Shooting with a truncated series for a quadratic-plus-quartic potential in three dimensions

(a) A particle in three dimensions has H = −∇² + V with V = r⁴/10 + r² (ħ²/2m = 1). E₀ is its lowest energy. Enclose E₀ with a few terms of a Taylor series.
(b) As in (a), with V = 2r⁴ + r².

Bounds are rounded outwards (lower ones down, upper ones up). Gaps and percentages come from the rounded numbers as printed.

(a) The ground state has no node, so work among radial states. Here ∇²ψ = ψ″ + 2ψ′/r, with weight r².

Solve (H − E)Pφ = 0 by a series P = Σcₙrⁿ with c₀ = 1, and cut it off, leaving (H − E)Pφ = Rφ. If P > 0 and R ≥ 0, Barta's inequality gives E₀ ≥ E. If R ≤ 0 up to a first zero of P, then Pφ cut off there is a trial state, and E₀ ≤ E.

With E = 13/4 and φ = e^(−3r²/4), n(n + 1)cₙ = (3n − 19/4)cₙ₋₂ − (5/4)cₙ₋₄ + (1/10)cₙ₋₆. So c₂ = (5/4)/6 = 5/24 and c₄ = (145/96 − 5/4)/20 = 5/384. Stopping there,
  P = 5r⁴/384 + 5r²/24 + 1 > 0
  R = r⁸/768 + 7r⁶/1536 + 31r⁴/2560 ≥ 0
so E₀ ≥ 13/4 = 3.25.

With E = 17/5 and φ = e^(−r²/2), n(n + 1)cₙ = (2n − 22/5)cₙ₋₂ + (1/10)cₙ₋₆. So c₂ = (−2/5)/6 = −1/15, c₄ = (−6/25)/20 = −3/250 and c₆ = (−57/625 + 1/10)/42 = 11/52500. Stopping there,
  P(3) = 1 − 3/5 − 243/250 + 2673/17500 < 0
  −R = −11r¹⁰/525000 + 3r⁸/2500 + 278r⁶/65625 = r⁸(3/2500 − 11r²/525000) + 278r⁶/65625 ≥ 0 up to r = 3
so E₀ ≤ 17/5 = 3.4.

So 3.250 ≤ E₀ ≤ 3.400, a gap of 4.5% of the zero-point energy. Numerically (uncertified) E₀ ≈ 3.3069. On the same scale the lower bound misses it by 1.7%, and the upper by 2.8%.

(b) With E = 21/4 and φ = e^(−3r²/4), n(n + 1)cₙ = (3n − 27/4)cₙ₋₂ − (5/4)cₙ₋₄ + 2cₙ₋₆. So c₂ = (−3/4)/6 = −1/8, c₄ = (−21/32 − 5/4)/20 = −61/640 and c₆ = (−549/512 + 5/32 + 2)/42 = 185/7168. Stopping there,
  P = 185r⁶/7168 − 61r⁴/640 − r²/8 + 1 = (r² − 7/2)²(185r²/7168 + 4/49) + 933r⁴/250880 + 3735r²/28672 > 0
  R = 185r¹⁰/3584 − 31953r⁸/143360 + 9013r⁶/28672 = (185/3584)r⁶(r² − 7/3)² + 7741r⁸/430080 + 8597r⁶/258048 ≥ 0
so E₀ ≥ 21/4 = 5.25.

With E = 17/3 and φ = e^(−r²), n(n + 1)cₙ = (4n − 23/3)cₙ₋₂ − 3cₙ₋₄ + 2cₙ₋₆. So c₂ = (1/3)/6 = 1/18 and c₄ = (25/54 − 3)/20 = −137/1080. Stopping there,
  P(2) = 1 + 2/9 − 274/135 < 0
  −R = 137r⁸/540 − 59r⁶/120 + 773r⁴/3240 = (137/540)r⁴(r² − 531/548)² + 265r⁴/710208 ≥ 0 up to r = 2
so E₀ ≤ 17/3 < 5.67.

So 5.25 ≤ E₀ ≤ 5.67, a gap of 7.7% of the zero-point energy. Numerically (uncertified) E₀ ≈ 5.476. On the same scale the lower bound misses it by 4.1%, and the upper by 3.5%.